Ground-state conditions on ⟨X⟩ for the transverse-field Ising antiferromagnet on the pendant-spin hyperkagome lattice, J = (1, 1), h = 2

Spins 1/2 with Pauli matrices X, Y, Z sit on the infinite hyperkagome lattice with one extra site hanging from every site. Its 3D cell has twelve sites (A1 to A6, B1 to B6), and A4(0,1,0) is A4 shifted by (0,1,0) cells. Each cell's 18 bonds form two symmetry classes:
class 1, J₁ = 1: A1–A2, A1–A3, A1–A4, A1–A5, A2–A4(0,1,0), A2–A5, A2–A6(0,1,0), A3–A4, A3–A5(0,0,1), A3–A6(−1,0,0), A4–A6, A5–A6(−1,0,−1) (making a connected net)
class 2, J₂ = 1: A1–B1, A2–B3, A3–B5, A4–B4, A5–B2, A6–B6 (to the pendant sites, making dimers)
H = Σ J ZᵢZⱼ − h Σ Xᵢ counts each bond once, with h = 2. Bound x(A), the mean of ⟨X⟩ over the A sites, from both sides, for every periodic state that has the least energy per site, e.

Bounds and ranges are rounded outwards (lower ends down, upper ends up). Widths and percentages come from the printed numbers.

Let z₁, z₂ be the means of ⟨ZZ⟩ over each class and x(A), x(B) those of ⟨X⟩ over each letter's sites. Then e = z₁ + 0.5 z₂ − x(A) − x(B). A ground state is stationary, ⟨[H, O]⟩ = 0 for any local O. It is also stable, ⟨P†[H, P]⟩ ≥ 0, as no local operator P can lower its energy (Bratteli–Kishimoto–Robinson). Both conditions are linear in the state, so they survive averaging over symmetries.

Call A1 site 0 and its neighbours A2, A3, A4, A5, B1 sites 1 to 5. Then
  [H, Z₀]/2i = 2Y₀
  [H, Y₀]/2i = −2Z₀ − X₀Z₁ − X₀Z₂ − X₀Z₃ − X₀Z₄ − X₀Z₅
For P = aZ₀ + ibY₀, stability reads a²(2x(A)) + 2ab(2) + b²(2x(A) − 4z₁ − z₂) ≥ 0 for all real a and b. So x(A) > 0 and, since |⟨ZZ⟩| ≤ 1, the determinant gives 2x(A)² + 5x(A) ≥ 2. That alone proves x(A) ≥ 0.350.
Stationarity of Y₀Z₁, with equivalent strings merged, is
  −x(A) + 2⟨Y₀Y₁⟩ − 2z₁ − ⟨X₀Z₁Z₂⟩ − ⟨X₀Z₁Z₃⟩ − ⟨X₀Z₁Z₄⟩ − ⟨X₀Z₁Z₅⟩ = 0.

Any state bounds e from above. These repeat a unit along the given cell vectors, perhaps with commuting or disjoint gates on top, so that interval arithmetic can evaluate them on the infinite lattice.
optimized unit | repeated by | e ≤
twelve unentangled spins | (1,0,0) (0,1,0) (0,0,1) | −2.0160
twelve spins with 18 commuting gates exp(−iθSᶻSᶻ), one a bond, in local axes | (1,0,0) (0,1,0) (0,0,1) | −2.1491
one 14-site and one 10-site cluster | (1,1,2) (1,0,0) (0,1,0) | −2.1256
one 14-site and one 10-site cluster joined by three 4-site gates | (1,1,2) (1,0,0) (0,1,0) | −2.1597

The matrix ⟨P†Q⟩ over any list of operators is positive semidefinite in every state. A ground state averaged over symmetries keeps its energy, so entries can be equated under translations and 24 point operations, and many vanish or coincide by spin symmetries and time reversal. Optimizing over the remaining entries, or moments, is a semidefinite program, whose dual certificate is verified in interval arithmetic. Lists are centred on A1 and B1, with 1 included, and reach is the sum of an operator's sites' distances from the centre, in bonds. This positivity uses X, Y, Z to reach 2 (54+18); H's own bond strings to reach 4 (23+7); other Pauli strings on bonds to reach 2 (56+8); products of spins two steps apart to reach 2 (180+36). Stability uses X, Y, Z to reach 2 (54+18); bond strings to reach 1 (45+9). The equations come from those short products O of two listed operators whose commutator needs no new moment. Each row minimizes and maximizes x(A), and also e where no trial energy is assumed.
row | constraints | moments | equations | x(A) | width, of the possible 2 | e | seconds for x(A)
1 | positivity, and e at most the unentangled state's | 1099 | 0 | 0.575 to 1.000 | 21% | ≥ −2.1685 | 2
2 | positivity, and e at most the best trial state's | 1099 | 0 | 0.822 to 0.930 | 5.4% | ≥ −2.1685 | 3
3 | positivity and stationarity, with no trial state | 1099 | 58 | −0.855 to 0.903 | 88% | −2.1684 to 2.3593 | 2
4 | row 3, and stability for P on one site | 1099 | 58 | 0.722 to 0.900 | 8.9% | −2.1684 to −2.0154 | 3
5 | row 3, and stability for sums of one-site operators | 1183 | 82 | 0.861 to 0.895 | 1.7% | −2.1678 to −2.1523 | 10
6 | row 5, with bond strings in those sums | 1339 | 127 | 0.877 to 0.894 | 0.85% | −2.1676 to −2.1621 | 6
7 | row 6 without stationarity | 1339 | 0 | 0.867 to 0.898 | 1.6% | −2.1685 to −2.1586 | 6
8 | row 6, and e at most the best trial state's | 1339 | 127 | 0.877 to 0.894 | 0.85% | ≥ −2.1676 | 9
9 | row 8 with longer lists | 3573 | 251 | 0.882 to 0.890 | 0.40% | ≥ −2.1668 | 110

Row 9 takes X, Y, Z to reach 3 (126+54); three-spin products to reach 2 (270+0) for positivity and bond strings to reach 2 (63+9) for stability. The trial energy alone (row 2) leaves a window of 0.108, stability and stationarity alone (row 6) leave 0.017, and together (row 8) they leave 0.017. With no wavefunction at all, the conditions prove e ≤ −2.1621, which beats every trial state here.

The rows' certificates aren't printed. Row 9 gives the best lower bound on e, and row 6 the best upper one. So −2.1668 ≤ e ≤ −2.1621, which is 0.1461 to 0.1508 below the unentangled state's −2.0160. Diagonalizing 12 sites with periods (1,0,0) (0,1,0) (0,0,1) gives an uncertified −2.1591, which the upper bound rules out for the infinite lattice.
The result is 0.882 ≤ x(A) ≤ 0.890, from row 9. The unentangled state has 0.871, which is ruled out, and the best trial state has 0.897, which is ruled out. Row 8 also bounds other symmetry-averaged means:
mean | proved range
z₁ | −0.193 to −0.175
z₂ | −0.265 to −0.259
x(B) | 0.962 to 0.965
ZZ on A1–B2 (2 steps apart) | 0.062 to 0.071
ZZ on A1–A6 (2 steps apart) | −0.011 to 0.112
ZZ on A1–B6 (3 steps apart) | −0.047 to 0.006

At other fields, row 6 needs no trial state to give:
h | x(A) | e | width of e's range, relative to its lower end
0.5 | 0.267 to 0.549 | −0.9803 to −0.8201 | 16%
1 | 0.548 to 0.745 | −1.3077 to −1.2431 | 4.9%
1.5 | 0.768 to 0.840 | −1.7180 to −1.6951 | 1.3%
2.5 | 0.920 to 0.926 | −2.6363 to −2.6342 | 0.080%
3 | 0.943 to 0.946 | −3.1149 to −3.1139 | 0.032%
4 | 0.966 to 0.968 | −4.0877 to −4.0873 | 0.0098%